A two-dimensional donor in a lens-shaped cavity and an electric field

Hard parabolas keep an electron to r + z < 2 and r − z < 4, with H = −½∇² − 1/r − 0.2z, in effective atomic units. Enclose E, the lowest level that is even in y, in the continuum (y, z) plane.

Bounds are rounded outwards (lower ones down, upper ones up), as are the least and greatest ratios before they are added. Gaps come from the printed numbers.

The cavity runs from z = −2 to 1, so the free atom gives E ≥ −2 − 0.2.

With ξ = r + z, η = r − z and ψ = f(ξ)g(η), r(H − ε)ψ/ψ = α(ξ) + β(η) − 1, where
  αf = −ξf″ − ½f′ + (−0.05ξ² − ½εξ)f,
  βg = −ηg″ − ½g′ + (0.05η² − ½εη)g.
For positive f and g that vanish at the wall, min α + min β ≥ 1 proves E ≥ ε, and max α + max β ≤ 1 proves E ≤ ε, since (H − ε)ψ/ψ then has one sign (Barta). Put ξ = 2t in f and η = 4t in g, with derivatives in t from now on. When a quotient's numerator and denominator are expanded in t^j(1 − t)^(n − j), it is a weighted mean of the ratios of their coefficients.

At ε = −2.3:
  αf = −½t f″ − 0.25f′ + (2.3t − 0.2t²)f, and a finite α needs f″(1) = −½f′(1),
  f = (1 − t)(35 − 42t + 34t² − 14t³ + 3t⁴) = 35 − 77t + 76t² − 48t³ + 17t⁴ − 3t⁵,
  α = (19.25 − 14.25t − 18.35t² + 52.85t³ − 39t⁴ + 9.7t⁵ − 0.6t⁶)/(35 − 42t + 34t² − 14t³ + 3t⁴),
  with ratios 19.25/35 ≈ 0.5500, 101.25/168 ≈ 0.6027, 199.15/349 ≈ 0.5706, 221.95/402 ≈ 0.5521, 155.7/270 ≈ 0.5767, 61.1/100 ≈ 0.6110, 9.6/16 ≈ 0.6000.
  βg = −0.25t g″ − 0.125g′ + (4.6t + 0.8t²)g, and a finite β needs g″(1) = −½g′(1),
  g = (1 − t)(34 − 89t + 103t² − 58t³ + 14t⁴) = 34 − 123t + 192t² − 161t³ + 72t⁴ − 14t⁵,
  β = (15.375 + 27.775t − 208.95t² + 323.85t³ − 184.4t⁴ + 18t⁵ + 11.2t⁶)/(34 − 89t + 103t² − 58t³ + 14t⁴),
  with ratios 15.375/34 ≈ 0.4522, 120.025/115 ≈ 1.0437, 160.55/168 ≈ 0.9557, 73.3/144 ≈ 0.5090, 41.825/78 ≈ 0.5362, 16.075/25 ≈ 0.6430, 2.85/4 ≈ 0.7125.
Since 0.550 + 0.452 > 1, E ≥ −2.3.

At ε = −1.3:
  αf = −½t f″ − 0.25f′ + (1.3t − 0.2t²)f,
  f = (1 − t)(14 − 12t + 9t² − 4t³ + t⁴) = 14 − 26t + 21t² − 13t³ + 5t⁴ − t⁵,
  α = (6.5 − 6.8t + 5.35t² + 2.85t³ − 7t⁴ + 2.1t⁵ − 0.2t⁶)/(14 − 12t + 9t² − 4t³ + t⁴),
  with ratios 6.5/14 ≈ 0.4643, 32.2/72 ≈ 0.4472, 68.85/159 ≈ 0.4330, 86.25/192 ≈ 0.4492, 63.15/133 ≈ 0.4748, 23.05/50 ≈ 0.4610, 2.8/8 ≈ 0.3500.
  βg = −0.25t g″ − 0.125g′ + (2.6t + 0.8t²)g,
  g = (1 − t)(20 − 44t + 48t² − 27t³ + 7t⁴) = 20 − 64t + 92t² − 75t³ + 34t⁴ − 7t⁵,
  β = (8 − 9t − 18.775t² + 50.225t³ − 31.8t⁴ − 3.4t⁵ + 5.6t⁶)/(20 − 44t + 48t² − 27t³ + 7t⁴),
  with ratios 8/20 ≈ 0.4000, 39/76 ≈ 0.5132, 56.225/128 ≈ 0.4393, 45.125/125 ≈ 0.3610, 36.225/74 ≈ 0.4895, 11.575/25 ≈ 0.4630, 0.85/4 ≈ 0.2125.
Since 0.475 + 0.514 < 1, E ≤ −1.3.

Polynomials fitted to flatten α and β do better, and are checked exactly. Numerical solutions guide the fits and each ε. The ranges are taken at ε ≈ E, and gaps are relative to the free level's binding 2. Degrees 2, 3 and 4 gave no enclosure.
degree | range of α | range of β | lower | upper | relative gap | seconds
6 | 0.0010 | 0.028 | −1.89 | −1.74 | 0.075 | 0.1
8 | 7.5e-6 | 4.9e-4 | −1.8160 | −1.8137 | 0.0012 | 0.1
11 | 1.9e-9 | 4.2e-8 | −1.81490451 | −1.81490431 | 1.0e-7 | 0.2
α and β approach the separation constants 0.5130 and 0.4870 (uncertified).

Varying the limit on r + z:
limit on r + z | lower | upper
1.4 | −1.4373 | −1.4372
1.8 | −1.7341 | −1.7340
2 | −1.8150 | −1.8149
2.8 | −1.9545 | −1.9544